Onsager's bound for 30 line charges in a round harmonic trap

30 classical line charges (or point vortices) move in a plane: 25 of kind A (charge q = 1, stiffness s = 1), 3 of kind B (charge q = 1, stiffness s = 3) and 2 of kind C (charge q = 1, stiffness s = 8). A pair at distance r has the energy −qq′ ln r, and the trap gives each particle qsρ²/2, where ρ is its distance from the centre. Enclose the lowest energy E₀.

Bounds are rounded outwards (lower ones down, upper ones up). Percentage gaps come from the printed bounds.

Onsager's idea is to smear each charge over a disc of radius a. By Newton's theorem that can only lower the repulsions, and it adds the self-energy q²(1/8 − ½ ln a). The result is a charged fluid, whose energy is convex in its density, so it can't lie below the fluid's equilibrium.

The fluid. A layer that encloses the charge y balances at ρ² = y/s, and adds (y/2)(1 − ln(y/s)) per unit charge, whose integral is y²(3/8 − ¼ ln(y/s)). Stiffer kinds lie inside, with empty gaps between them.
kind | y | ρ | energy
C | 0 to 2 | 0 to 0.5 | 2.886
B | 2 to 5 | 0.816 to 1.291 | 4.277
A | 5 to 30 | 2.236 to 5.477 | −427.085
The total is −419.922.

Smearing also raises a particle's trap energy by (1/4)qsa². The two costs are least at a² = q/s, when the disc has the fluid's density, and then total q²(3/8 − ½ ln a). The table uses the unrounded a.
kind | a | cost each | cost in all
A | 1 | 0.375 | 9.375
B | 0.5774 | 0.64965 | 1.949
C | 0.3536 | 0.89486 | 1.790
Subtracting 13.114 gives E₀ ≥ −433.036.

The best of 300 numerical descents gives −433.036 ≤ E₀ ≤ −432.297. Its particles lie at these ρ:
kind | fluid | crystal | 2a | median distance to the nearest particle of any kind
A | 2.24–5.48 | 10 at 3.01–3.17, 15 at 4.65–4.73 | 2.00 | 1.74
B | 0.82–1.29 | 3 at 0.99 | 1.15 | 0.86
C | 0.00–0.50 | 2 at 0.28 | 0.71 | 0.54

Overlapping discs account for 3.6% of the gap (uncertified, from unrounded values): 37 AA pairs within 2.00, the closest at 1.64 (2.6%); 2 BC pairs within 0.93, the closest at 0.86 (under 0.1%) and 1 CC pair within 0.71, the closest at 0.54 (1.0%). The rest is the smeared crystal's energy above the fluid's. Relative to Σq² = 30, the gap is 2.5%. Other shapes, each at its best size, do no better:
smearing | lower bound | gap
hollow rings | −434.49 | 7.3%
Gaussian clouds | −433.62 | 4.4%
discs of one radius, 0.775 | −435.01 | 9.0%